Sturmian bounds for H₆⁵⁺ as a piece of the body-centred cubic lattice

Nuclei 1–6, each of charge 1, are fixed at (0,0,0), (0,2,0), (1,1,1), (2,0,0), (2,2,0) and (2,2,2), in units of 2/√3. An electron in ℝ³, at distances r₁, …, r₆ from them, has H = −½Δ − 1/r₁ − … − 1/r₆ in atomic units. We enclose its ground energy E.

Bounds are rounded outwards (lower ones down, upper ones up), and the ratios Mv/v up for E's lower bound and down for its upper one. Gaps and percentages of −E come from the printed bounds.

The point group Cs makes the sites within {2,4} equivalent. The table gives the distances Rᵢⱼ, the potential of the other charges Zⱼ, and ⟨H⟩ (rounded up) in each nucleus's own 1s orbital. Distances, overlaps and matrices are shown rounded, but used unrounded.
site | to 1 | to 2 | to 3 | to 4 | to 5 | to 6 | Σ Zⱼ/Rᵢⱼ | 1s energy
1 | 0 | 2.31 | 2 | 2.31 | 3.27 | 4 | 1.92 | −2.36
2 | 2.31 | 0 | 2 | 3.27 | 2.31 | 3.27 | 1.98 | −2.41
3 | 2 | 2 | 0 | 2 | 2 | 2 | 2.50 | −2.86
5 | 3.27 | 2.31 | 2 | 2.31 | 0 | 2.31 | 2.11 | −2.53
6 | 4 | 3.27 | 2 | 3.27 | 2.31 | 0 | 1.80 | −2.24
Site 3 gives E ≤ −2.86, and merging all 6 units of charge gives E ≥ −18.

In the inner product of −½Δ + k²/2, k/rᵢ = Σₙ Pᵢₙ/n, where Pᵢₙ projects on the n² Sturmians of shell n about site i (hydrogen orbitals, all with exponent k). So H ≥ −k²/2 exactly when K = Σ ZᵢPᵢₙ/n is at most k (Birman–Schwinger). Past shell N, replacing 1/n by 1/(N+1) raises K and gives a lower bound on E, while replacing it by 0 gives an upper bound. As Σₙ Pᵢₙ = 1, either leaves a finite matrix.

For N = 1, K ≤ 3 + ½Σ ZᵢPᵢ₁, and that sum's nonzero eigenvalues are those of Mᵢⱼ = S(Rᵢⱼ)Zⱼ, with the overlap S(R) = (1+kR)e^(−kR). For a positive v, the top one lies between the least and greatest (Mv)ᵢ/vᵢ (Collatz–Wielandt). At k = 3.55, S(2) = 0.0067, S(2.31) = 0.0025 and the rest are under 0.0005. With v = 1 the greatest ratio is 1.034. So K ≤ 3 + 1.034/2 ≤ 3.55, and E ≥ −6.30125.
For the upper bound, K ≥ Σ ZᵢPᵢ₁. At k = 1.55, S(2) = 0.185, S(2.31) = 0.128, S(3.27) = 0.038 and S(4) = 0.015. Here are M, with its columns summed over equivalent sites, and a v:
M | 1 | 2,4 | 3 | 5 | 6 | v | Mv/v
1 | 1 | 0.255 | 0.185 | 0.038 | 0.015 | 4 | 1.581
2 | 0.128 | 1.038 | 0.185 | 0.128 | 0.038 | 4 | 1.599
3 | 0.185 | 0.369 | 1 | 0.185 | 0.185 | 6 | 1.584
5 | 0.038 | 0.255 | 0.185 | 1 | 0.128 | 4 | 1.666
6 | 0.015 | 0.077 | 0.185 | 0.128 | 1 | 3 | 1.661
So K reaches 1.581 ≥ 1.55, and E ≤ −1.20125.

More shells, with k tuned, give these bounds in interval arithmetic. Only functions invariant under Cs are needed, as the ground state is positive.
N | functions | tail 6/(N+1) | lower | upper | gap/(−E) | time
1 | 5 | 3 | −6.16 | −1.24 | 160% | 20 ms
2 | 21 | 2 | −3.77 | −1.93 | 60% | 20 ms
3 | 54 | 3/2 | −3.22 | −2.56 | 21% | 20 ms
4 | 110 | 6/5 | −3.13 | −2.93 | 6.5% | 30 ms
6 | 315 | 6/7 | −3.096 | −3.065 | 1.0% | 80 ms
8 | 684 | 2/3 | −3.089 | −3.074 | 0.49% | 0.3 s
11 | 1650 | 1/2 | −3.0856 | −3.0802 | 0.18% | 2.3 s
From N = 6 to 11 the gap falls like N^−2.9. The upper bound passes site 3's −2.86 by N = 4. An uncertified Ritz calculation in 294 Gaussians gives −3.0836.

A cut only misprices the weight beyond it. Here, uncertified, are the N = 11 trial state's weights ⟨Pᵢₙ⟩ in percent, the Gaussians' ⟨1/rᵢ⟩ = −∂E/∂Zᵢ, and the same derivative of the N = 2 lower bound.
site | n=1 | 2 | 3 | 4 | 5 | 6 | n>6 | ⟨1/rᵢ⟩ | at N=2
1 | 5.3 | 15.6 | 31.9 | 31.1 | 11.4 | 1.9 | 2.8 | 0.519 | 0.979
2 | 7.1 | 19.1 | 34.8 | 28.8 | 7.1 | 0.7 | 2.4 | 0.562 | 1.00
3 | 41.0 | 37.5 | 16.9 | 2.7 | 0.8 | 0.4 | 0.7 | 1.00 | 1.50
5 | 11.6 | 24.7 | 35.0 | 22.0 | 3.7 | 1.0 | 2.0 | 0.638 | 1.06
6 | 3.0 | 11.2 | 28.5 | 35.1 | 16.7 | 2.6 | 2.9 | 0.467 | 0.916
So ⟨−½Δ⟩ ≈ −3.084 + 0.519 + 2×0.562 + 1.00 + 0.638 + 0.467 ≈ 0.66. Cutting only some sites from 8 shells to 2 drops the lower bound from −3.089 to −3.241 for {2,4} (4.9% of −E), −3.201 for {6} (3.6%), −3.182 for {1} (3.0%), −3.145 for {5} (1.8%) and −3.101 for {3} (0.39%).

Taking one nucleus away, with the others fixed, releases its repulsion less the rise in E:
removed | N | new E | repulsion lost | net energy released
1 | 14 | [−2.6270, −2.6247] | [1.9222, 1.9223] | [1.4613, 1.4691]
2 | 10 | [−2.5925, −2.5858] | [1.9783, 1.9784] | [1.478, 1.491]
3 | 10 | [−2.3052, −2.2976] | 2.5 | [1.712, 1.725]
5 | 10 | [−2.5465, −2.5394] | [2.1052, 2.1053] | [1.559, 1.572]
6 | 16 | [−2.6601, −2.6585] | [1.7953, 1.7954] | [1.3682, 1.3753]
Losing nucleus 3 provably releases most among these.